Ground-state bootstrap of a soft mode with two components

On the whole of ℝ², with ħ = 1, H = ½(p_x² + p_y²) + V and
  V = 0.5(x² + y²) − 0.25(x² + y²)² + x²y² + 0.1(x² + y²)³ − xy.
Bound the ground energy E₀ on both sides.

Bounds, including derived ones, are rounded outwards (lower ones down, upper ones up). Widths and growth factors come from the printed numbers, and keep two significant digits.

Expanded, V = 0.1x⁶ + 0.3x⁴y² + 0.3x²y⁴ + 0.1y⁶ − 0.25x⁴ + 0.5x²y² − 0.25y⁴ + 0.5x² − xy + 0.5y². The ground state is invariant under (x, y) → (−x, −y) and (x, y) → (y, x). The partial derivatives of V are
  V_x = 0.6x⁵ + 1.2x³y² + 0.6xy⁴ − x³ + xy² + x − y
  V_y = 0.6x⁴y + 1.2x²y³ + 0.6y⁵ + x²y − y³ − x + y
Stationarity, ⟨[H, O]⟩ = 0, gives
  O = xp_x: ⟨p_x²⟩ = 0.6⟨x⁶⟩ + 1.2⟨x⁴y²⟩ + 0.6⟨x²y⁴⟩ − ⟨x⁴⟩ + ⟨x²y²⟩ + ⟨x²⟩ − ⟨xy⟩
So E₀ = ⟨ε⟩, with ε = 0.4x⁶ + 1.2x⁴y² + 1.2x²y⁴ + 0.4y⁶ − 0.75x⁴ + 1.5x²y² − 0.75y⁴ + x² − 2xy + y².

Every state has ⟨O†O⟩ ≥ 0, and the ground state also has ⟨O†[H, O]⟩ ≥ 0, as O cannot lower its energy. For O = ∂_x + W, with a polynomial W, these are ⟨P⟩ ≥ 0 and ⟨N⟩ ≥ 0, where
  P = xV_x + W² − W_x, N = ½V_xx − 2WV_x + 0.5|∇W|², and likewise in the other variables.

From below:
  O = ∂_x + 1.02x − 0.453y + 0.065x³ + 0.049x²y + 0.437xy² + 0.117y³: P₁ = 0.604225x⁶ + 0.00637x⁵y + 1.259211x⁴y² + 0.058036x³y³ + 0.802435x²y⁴ + 0.102258xy⁵ + 0.013689y⁶ − 0.8674x⁴ + 0.04107x³y + 1.847086x²y² − 0.157242xy³ − 0.106002y⁴ + 1.8454x² − 2.02212xy − 0.231791y² − 1.02
  O = ∂_y − 0.453x + 1.02y + 0.117x³ + 0.437x²y + 0.049xy² + 0.065y³: P₂ = 0.013689x⁶ + 0.102258x⁵y + 0.802435x⁴y² + 0.058036x³y³ + 1.259211x²y⁴ + 0.00637xy⁵ + 0.604225y⁶ − 0.106002x⁴ − 0.157242x³y + 1.847086x²y² + 0.04107xy³ − 0.8674y⁴ − 0.231791x² − 2.02212xy + 1.8454y² − 1.02
  ε − 0.5P₁ − 0.5P₂ = 0.091043x⁶ − 0.054314x⁵y + 0.169177x⁴y² − 0.058036x³y³ + 0.169177x²y⁴ − 0.054314xy⁵ + 0.091043y⁶ − 0.263299x⁴ + 0.058086x³y − 0.347086x²y² + 0.058086xy³ − 0.263299y⁴ + 0.1931955x² + 0.02212xy + 0.1931955y² + 1.02
This equals 1.02 + vᵀGv, where the positive pivots of G's Gaussian elimination show that it is a sum of squares:
  v = (y³, xy², x²y, x³, y, x), G = [0.091043, −0.027157, 0.057, 0.014, −0.1316495, −0.014; −0.027157, 0.055177, −0.043018, 0.057, 0.043043, −0.087; 0.057, −0.043018, 0.055177, −0.027157, −0.086543, 0.043; 0.014, 0.057, −0.027157, 0.091043, −0.013957, −0.1316495; −0.1316495, 0.043043, −0.086543, −0.013957, 0.1931955, 0.01106; −0.014, −0.087, 0.043, −0.1316495, 0.01106, 0.1931955], pivots ≈ 0.091, 0.047, 0.0051, 0.0085, 0.0017, 0.0010
Hence E₀ ≥ 1.02.

From above:
  O = ∂_x + 2.4x − 0.2y: N₃ = −2.88x⁶ + 0.24x⁵y − 5.76x⁴y² + 0.48x³y³ − 2.88x²y⁴ + 0.24xy⁵ + 6.3x⁴ − 0.4x³y − 3x²y² + 0.4xy³ + 0.3y⁴ − 6.3x² + 5.2xy + 0.1y² + 3.4
  O = ∂_y − 0.2x + 2.4y: N₄ = 0.24x⁵y − 2.88x⁴y² + 0.48x³y³ − 5.76x²y⁴ + 0.24xy⁵ − 2.88y⁶ + 0.3x⁴ + 0.4x³y − 3x²y² − 0.4xy³ + 6.3y⁴ + 0.1x² + 5.2xy − 6.3y² + 3.4
  −ε − 0.2N₃ − 0.2N₄ = 0.176x⁶ − 0.096x⁵y + 0.528x⁴y² − 0.192x³y³ + 0.528x²y⁴ − 0.096xy⁵ + 0.176y⁶ − 0.57x⁴ − 0.3x²y² − 0.57y⁴ + 0.24x² − 0.08xy + 0.24y² − 1.36
This equals −1.85 + Σ vᵀGv:
  v = (y², x², 1), G = [0.1128, 0.1112, −0.22845; 0.1112, 0.1128, −0.22845; −0.22845, −0.22845, 0.49], pivots ≈ 0.11, 0.0032, 0.024
  v = (y³, xy², x²y, x³, y, x), G = [0.176, −0.048, 0.07204, 0.01917, −0.3414, −0.0098; −0.048, 0.38392, −0.11517, 0.07204, 0.0098, −0.1306; 0.07204, −0.11517, 0.38392, −0.048, −0.1306, 0.0098; 0.01917, 0.07204, −0.048, 0.176, −0.0098, −0.3414; −0.3414, 0.0098, −0.1306, −0.0098, 0.6969, −0.04; −0.0098, −0.1306, 0.0098, −0.3414, −0.04, 0.6969], pivots ≈ 0.18, 0.37, 0.33, 0.15, 0.0032, 0.0030
Hence E₀ ≤ 1.85.

Give weight 1 to x and y and weight 3 to each momentum. Both conditions, for all O up to a total weight, and stationarity, for products of two such O, form a semidefinite program in the moments. Its least and greatest ⟨H⟩ bound E₀, and its duals are checked exactly. The width between the bounds is relative to the zero-point energy, E₀ − min V ≈ 1.08.

constraints | free moments | lower | upper | width | seconds
⟨V⟩ with position moments only | 9 | −0.0001 | none | — | 0.02
weight 3, without ⟨O†[H, O]⟩ ≥ 0 | 9 | 1.021 | none | — | 0.02
weight 3 (12 operators) | 12 | 1.021 | 1.529 | 0.47 | 0.04
weight 4 (21 operators) | 21 | 1.059 | 1.122 | 0.058 | 0.07
weight 5 (33 operators) | 31 | 1.07897 | 1.0833 | 0.0040 | 0.2
weight 6 (51 operators) | 42 | 1.079900 | 1.08009 | 1.8×10⁻⁴ | 0.4
weight 7 (75 operators) | 57 | 1.07996015 | 1.07996086 | 6.6×10⁻⁷ | 1
weight 8 (105 operators) | 75 | 1.07996033 | 1.07996035 | 1.9×10⁻⁸ | 3

Trial states give E₀ ≤ 1.137 (Hartree product) and E₀ ≤ 1.07996035 (44 oscillator states a variable). The bootstrap's upper bound passes the first at weight 4.

With constraints left out at weight 5, each bound's distance from the opposite end of the best interval, [1.07996033, 1.07996035], grows by the factor in brackets:

restriction | lower | upper
momenta appear in no product | 1.0740 (×6.0) | 1.418 (×100)
no O above weight 3 mixes variables | 1.0710 (×9.0) | 1.258 (×53)
⟨O†O⟩ only without momenta | 0.658 (×430) | 1.262 (×55)
⟨O†[H, O]⟩ ≥ 0 only to weight 4, stationarity kept | 1.07896 (×1.0) | 1.099 (×5.7)
⟨O†O⟩ only to weight 4 | 1.059 (×21) | 1.115 (×10)

The same constraints bound other means. The further columns are uncertified.

mean of | certified at weight 5 | a loose optimum at weight 3, without ⟨O†[H, O]⟩ ≥ 0 | Hartree product state
x² | [0.3915, 0.3953] | 0.4101 | 0.36
xy | [0.0779, 0.0812] | 0.074 | 0 within 10⁻⁴
x⁴ | [0.4261, 0.4336] | 0.5213 | 0.36
p_x² | [0.6892, 0.6924] | 0.64 | 0.70

The loose optimum has ⟨x⁴⟩/⟨x²⟩² = 3.10, while the true ratio is in [2.72, 2.83]. The covariance of x and y is in [0.0779, 0.0812], so they are correlated. The variance of x is at least 0.391, so the dipole sum rule makes its polarizability at least 4 × 0.391² ≥ 0.611.